Bounds on the magnetization curve of the spin-1 Heisenberg antiferromagnet on the doubly decorated honeycomb lattice, J = (1, 3/4)

Spins 1 sit on the infinite honeycomb lattice with two extra sites in a row on every bond. Its 2D cell has eight sites (A1, A2, B1 to B6), and B6(−1,0) is B6 shifted by (−1,0) cells. Each cell's nine bonds form two symmetry classes:
class 1, J₁ = 1: A1–B1, A1–B2, A1–B3, A2–B4, A2–B5, A2–B6 (making three-arm stars)
class 2, J₂ = 3/4: B1–B4, B2–B6(−1,0), B3–B5(0,−1) (making dimers)
H = Σ J Sᵢ·Sⱼ − h Σ Sᶻᵢ counts each bond once, with ħ = 1. Bound the ground-state energy per site e at every h ≥ 0, and the field h* at which all spins become polarized.

Decimal bounds and ranges are rounded outwards (lower ends down, upper ends up). Gaps and the trial energy's size come from the rounded bounds.

Let c₁, c₂ be the mean of ⟨S·S⟩ over each class, and m that of ⟨Sᶻ⟩, which by site letter is m = (1/4)m(A) + (3/4)m(B). Then e = (3/4)c₁ + (9/32)c₂ − hm. A piece with total spin T has Tᶻ ≤ T, so any rising line under its levels, plotted against T, is an operator inequality in Tᶻ. Averaged over the piece's symmetry copies, it holds for these means in any state. S₁, S₂, … are a piece's spins as listed, and a sum of spins shares its letter with its quantum number.

The bond A1–B1 has levels −2, −1, 1 at T = 0, 1, 2, so c₁ ≥ max[−2, m(A) + m(B) − 2, 2m(A) + 2m(B) − 3].
The bond B1–B4 likewise gives c₂ ≥ max[−2, 2m(B) − 2, 4m(B) − 3].
(a) On the three-arm star {A1, B1, B2, B3}, K = S₂+S₃+S₄ and T = S₁+K give S₁·K = (1/2)T(T+1) − (1/2)K(K+1) − 1. Its lowest level for each T is −2, −3, −4, −1, 3 at T = 0, 1, 2, 3, 4, and Tᶻ averages to m(A) + 3m(B). So
  3c₁ ≥ max[−4, 3m(A) + 9m(B) − 10, 4m(A) + 12m(B) − 13].
(b) On the two-arm star {B1, A1, B4}, K = S₂+S₃ and T = S₁+K give S₁·K = (1/2)T(T+1) − (1/2)K(K+1) − 1. Its lowest level for each T is −2, −3, −1, 2 at T = 0, 1, 2, 3, and Tᶻ averages to m(A) + 2m(B). So
  c₁ + c₂ ≥ max[−3, 2m(A) + 4m(B) − 5, 3m(A) + 6m(B) − 7].

Minimizing e under these, with c₁ ≤ 1, c₂ ≤ 1, |m(A)| ≤ 1 and |m(B)| ≤ 1, gives a broken line:
h | optimal c₁, c₂ | optimal m(A), m(B) | e ≥
0 to 9/8 | −4/3, −5/3 | 1/2, 1/6 | −47/32 − (1/4)h
9/8 to 9/4 | −4/3, −1 | 1/6, 1/2 | −41/32 − (5/12)h
9/4 to 3 | −4/3, −1/3 | 0, 2/3 | −35/32 − (1/2)h
3 to 33/8 | −1, −1/3 | 1/3, 2/3 | −27/32 − (7/12)h
33/8 to 19/4 | −1/3, 1/3 | 1/2, 5/6 | −5/32 − (3/4)h
above 19/4 | 1, 1 | 1, 1 | 33/32 − h
As e is concave in h, and its slope is at least −1, only the corners need proof, each by a positive combination of the inequalities. For example:
  h = 0: e = (15/32)c₁ + (9/32)(c₁ + c₂) ≥ −5/8 − 27/32 = −47/32
  h = 3: e = (9/16)(c₁ − m(A) − m(B)) + (9/32)(c₂ − 4m(B)) + (3/16)(c₁ − m(A) − 3m(B)) ≥ −9/8 − 27/32 − 5/8 = −83/32
  h = 19/4: e = (9/32)(c₁ − 2m(A) − 2m(B)) + (9/32)(c₂ − 4m(B)) + (5/32)(3c₁ − 4m(A) − 12m(B)) ≥ −27/32 − 27/32 − 65/32 = −119/32

Trial states give upper bounds. In the cone state the spins have azimuth 0° at A1, 180° at A2, 180° at B1, 180° at B2, 180° at B3, 0° at B4, 0° at B5, 0° at B6 in every cell, and one polar angle θ. So e ≤ −(33/32) sin²θ + (33/32) cos²θ − h cos θ, which is least at cos θ = (8/33)h, up to 1.
State 1 has A1, B4, B5 and B6 down and the rest up: c₁ = −1, c₂ = −1 and m = 0, so e ≤ −33/32.
State 2 has all spins up: c₁ = 1, c₂ = 1 and m = 1, so e ≤ 33/32 − h.

The pieces are added one at a time below. Gaps are relative to 1.031, the size of the trial energy at h = 0. The last column is what the inequalities allow once e is at most the trial energy, before that is rounded.
h | e ≥ from bonds | with (a) | with (b) | e ≤ | gap | m over its saturated value
0 | −2.063 | −1.563 | −1.469 | −1.031 (state 1) | 42% | ≤ 0.53
1 | −2.063 | −1.730 | −1.719 | −1.152 (cone) | 55% | ≤ 0.68
2 | −2.282 | −2.115 | −2.115 | −1.516 (cone) | 58% | 0.02 to 0.81
3 | −2.719 | −2.594 | −2.594 | −2.122 (cone) | 46% | 0.21 to 0.92
4 | −3.469 | −3.178 | −3.178 | −2.970 (cone) | 20% | 0.42 to 1.00

Above h = 19/4 the lower bound equals the polarized state's energy, so h* ≤ 19/4. The cone is lower than that state up to h = 33/8. Small tilts εu, with u = −2, 2, 1, 1, 1, −1, −1, −1 on A1, A2, B1, B2, B3, B4, B5, B6, do better. As Σ(uᵢ − uⱼ)² is 54 and 12 by class, they change a cell's energy by ε²/2 times hΣSᵢuᵢ² − ΣJSᵢSⱼ(uᵢ − uⱼ)² = 14h − 63, which is negative for h < 9/2. So 4.500 ≤ h* ≤ 4.750.